10 repelling beads joined by 12 springs

Classical beads a to j move in a plane. Each of the springs ab, bc, be, cd, ch, de, ef, fg, fi, gh, hi, ij has the energy r²/2, and each of the 45 pairs of beads adds 1/r, r being their distance. Springs can cross. Enclose the lowest energy E₀.

Bounds are rounded outwards (lower ones down, upper ones up), the best c down, and energies in other dimensions up. Unless stated otherwise, gaps come from the printed bounds.

For any w > 0, 1/r ≥ m(w) − wr²/2 with m = (3/2)w^(1/3), and equality at w = 1/r³. Giving each pair a weight w leaves Σ m(w) plus a quadratic form in the positions, with the matrix Ω = L − L(w), where L is the springs' graph Laplacian and L(w) that of the weights. So Ω ⪰ 0 proves E₀ ≥ Σ m(w).

Equal weights. The degrees are 1, 3, 3, 2, 3, 3, 2, 3, 3, 1, and det(λ − L) = λ(λ − 2)(λ − 4)(λ³ − 8λ² + 18λ − 10)(λ⁴ − 10λ³ + 30λ² − 30λ + 8). Its lowest nonzero root, 0.41819, must cover the eigenvalue 10w of L(w), so w = 0.04181 (rounded down) and E₀ ≥ 23.42.

Paths. There are 12, 16, 12, 4, 1 pairs at graph distances D = 1, 2, 3, 4, 5. Try w = c/D³. By Cauchy–Schwarz a pair's r² is at most D times the sum of r² along a shortest path, so it loads each spring there by c/D², shared equally among such paths. The loads, divided by c, are
ch ef: 1 + 4/4 + 5/9 + 2/16 + (1/2)/25 = 2.7006
bc be fi hi: 1 + 3/4 + 3/9 + (3/2)/16 + (1/2)/25 = 2.1971
ab ij: 1 + 2/4 + 3/9 + 2/16 + 1/25 = 1.9983
cd de fg gh: 1 + 2/4 + 2/9 + (1/2)/16 = 1.7535
Loads up to 1 keep Ω ⪰ 0, so c ≈ 0.3703. The unrounded c gives m ≈ 1.0771, 0.5386, 0.3590, 0.2693, 0.2154 and E₀ ≥ 27.14. Testing Ω directly allows c = 0.4815, for 29.62.

Free weights. E is convex in the Gram matrix of the beads, so its minimum in 9 dimensions is easy to find, and its unrounded distances give the best w, here rounded down.
pairs | D | r | w | m | r in 2D
ab ij | 1 | 1.279 | 0.477 | 1.1720 | 1.27
bc be fi hi | 1 | 1.375 | 0.384 | 1.0903 | 1.57
cd de fg gh | 1 | 1.201 | 0.576 | 1.2481 | 0.97
ch ef | 1 | 1.565 | 0.26 | 0.9574 | 1.63
ac ae fj hj | 2 | 2.548 | 0.0604 | 0.5885 | 2.69
bd gi | 2 | 1.593 | 0.247 | 0.9411 | 1.14
bf bh ci ei | 2 | 2.688 | 0.0514 | 0.5577 | 3.03
ce fh | 2 | 1.472 | 0.313 | 1.0184 | 1.92
cg df dh eg | 2 | 2.319 | 0.0801 | 0.6466 | 1.98
ad gj | 3 | 2.702 | 0.0507 | 0.5552 | 2.41
af ah cj ej | 3 | 3.893 | 0.0169 | 0.3849 | 4.25
bg di | 3 | 3.110 | 0.0332 | 0.4821 | 2.96
bi | 3 | 3.588 | 0.0216 | 0.4177 | 4.11
cf eh | 3 | 2.149 | 0.1 | 0.6962 | 2.52
dg | 3 | 2.823 | 0.0444 | 0.5312 | 1.82
ag dj | 4 | 4.280 | 0.0127 | 0.3500 | 4.24
ai bj | 4 | 4.799 | 0.00905 | 0.3126 | 5.38
aj | 5 | 5.976 | 0.00468 | 0.2509 | 6.65
Ω has the diagonal 0.291, 1.341, 1.158, 0.3, 1.158, 1.158, 0.3, 1.158, 1.341, 0.291, and exact elimination finds only the positive pivots 0.291, 0.402, 0.505, 0.007, 0.250, 0.109, 0.007, 0.02, 0.008. So E₀ ≥ 32.23. Weights of 14 digits (<0.01 s) give 32.25, and with the best of 150 descents in 2D,
32.25 ≤ E₀ ≤ 33.20.

Relative to the upper bound, the gap is 29% with equal weights, 18% with paths, 11% with the best c and 2.9% with free weights. The relaxed optimum spans 4 dimensions (numerically), with Σx² = 28.5, 2.25, 2.17, 2.14 along its principal axes. The trial has Σx² = 34.9, 3.71. Of the gap, from unrounded values, 0.7% is the quadratic form Ω, and the tangents lose 99.3%, led by the rows of cd (23.4%), bd (20.2%) and ce (17.3%). The best energies found in 1D (41.75) and in 3D (32.27) obey the same bound.